A moment bootstrap for the infinite-U Hubbard model on the honeycomb lattice at n = 1/4

Spin-½ electrons move on an infinite two-dimensional lattice with sites A and B in each cell, and the operators c are projected so that no site is doubly occupied. Each cell's bonds, with the far end's cell offset in brackets, are A–B, B–A(1,0), B–A(0,1). Each site has three bonds.

  H = −Σ_bonds t T_ij,

with T_ij = Σ_σ (c†_iσ c_jσ + h.c.) and n_i = n_i↑ + n_i↓. Here t = 1. There are n = 1/4 electrons per site, or 1/2 per cell, and e is the ground-state energy per site. Which families of operators raise the lower bound on e most?

Bounds on e are rounded outwards (lower ones down, upper ones up), and a tiny safety margin can shift even round values. Gaps and percentages come from the rounded bounds.

For any operators O_a, the matrix ⟨O_a† O_b⟩ is positive semidefinite. The expectation values (moments) of a ground state averaged over the symmetries of H obey this. So the least energy of all symmetric moments that do, and that have the given density, is a lower bound, which a sum of squares certifies. Sites are named by position, so B10 is site B of cell (1,0). The equation of motion
  [c↑(A11), H] = −[c↑(B01) + c↑(B10) + c↑(B11)] + 0.5 n(A11) [c↑(B01) + c↑(B10) + c↑(B11)] − (S(A11)·σ [c(B01) + c(B10) + c(B11)])↑
suggests which O to try, with S_i the spin at i and σ the Pauli matrices.

Positive density matrices on single bonds, kept throughout, give e ≥ −0.75001. At that optimum the amplitudes g = ⟨c†_i↑ c_j↑⟩ around a site have Σg² = 3 × 0.125² ≈ 0.047, within Pauli's limit ⟨n↑⟩(1 − ⟨n↑⟩) = 0.125 × 0.875 ≈ 0.109. Operators are taken from windows: those of radius 0 to 5, counted in bonds, around the sites A00 B00 hold 2, 6, 14, 24, 38 and 54 sites. Taking as O every c_i and c†_i in the largest window gives −0.63867. That optimum has Σg² = 3 × 0.106² ≈ 0.034. The site is empty, spin up or spin down with probabilities 0.750, 0.125 and 0.125, and Cauchy–Schwarz limits Σg² to 0.750 × 0.125 ≈ 0.094. With windows of radius 0, 1, 2, 3 and 5 this bound is −0.75001, −0.75001, −0.66009, −0.65250 and −0.63867.

Upper bounds come from trial states. Uncorrelated sites, filled at random, have energy 0. A Fermi sea with one fixed spin direction on each site (a net spin of 0.12 per site) gives e ≤ −0.54657. Separate strips holding 11/12 of the bonds, in matrix-product states of bond dimension 120, give e ≤ −0.54642. A gap is the distance from a lower bound to −0.54657, relative to the energy 0.54657 gained over the uncorrelated sites.

Each round now tries every remaining family and keeps the best. One-site operators fill the window of radius 4, and the others that of radius 3, which has 27 bonds. Here a pair i, j is a bond; a triple i, j, k is any three connected sites; l is two bonds from i; ñ_i = n_i − 2/3. Adjoints and all spin components are included. The 5-site ρ is the density matrix of the sites A01 B01 A10 B10 A11. Trials above a size limit were skipped. Each entry is the rise of the rounded lower bound, in percent of the distance 0.09210 from −0.63867 to the upper bound, and 0 stands for anything under 0.05.
family | new moments at first | round 1 | round 2 | round 3
{n_i, S_i, c†_i c_j} | 172 | 0 | 3.3 | 1.1
c_i c_j | 40 | 0 | 0.1 | 0
ñ_i c_j | 126 | 10.9 | 5.7 | 2.0
S_i c_j | 187 | 24.2 | kept | kept
S_i S_j | 59 | 0 | 0 | 0
ñ_i ñ_j c_k | 566 | 0 | 3.3 | not tried
c_i c_l | 118 | 0 | 0 | 0
ñ_i c_l | 305 | 6.9 | 1.6 | not tried
S_i c_l | 492 | 15.6 | 15.5 | kept
S_i S_l | 169 | 0 | 0 | 0
5-site ρ | 242 | 0 | 5.1 | 0.9
Once S_i c_j is in, the gain from 5-site ρ grows from 0% to 5.1%. Once S_i c_j is in, the gain from ñ_i ñ_j c_k grows from 0% to 3.3%. Most of what ñ_i c_l offered in round 1 is also supplied by S_i c_j.

In the ladder each row adds to those above it. The last columns are some uncertified means at one optimum. Sums and limits use their unrounded values.
added | moments | largest matrix | seconds for this solve alone | lower bound | gap | T_ij | S_i·S_j | Σg² | its Cauchy–Schwarz limit
bonds only | 4 | 2 | <0.1 | −0.75001 | 37% | 0.500 | 0.000 | 0.047 | 0.094
c_i | 35 | 54 | <0.1 | −0.63867 | 17% | 0.426 | −0.006 | 0.034 | 0.094
S_i c_j | 222 | 108 | 1 | −0.61635 | 13% | 0.411 | −0.0002 | 0.032 | 0.094
S_i c_l | 1040 | 204 | 15 | −0.60211 | 10% | 0.401 | −0.005 | 0.030 | 0.094
ñ_i c_j | 1423 | 258 | 29 | −0.60028 | 9.8% | 0.400 | −0.004 | 0.030 | 0.094

From the bound −0.60028 after round 3, leaving out c_i costs 0.08014; S_i c_j costs 0.01419; S_i c_l costs 0.01081; ñ_i c_j costs 0.00183.

Result: −0.60028 ≤ e ≤ −0.54657, a gap of 9.8%.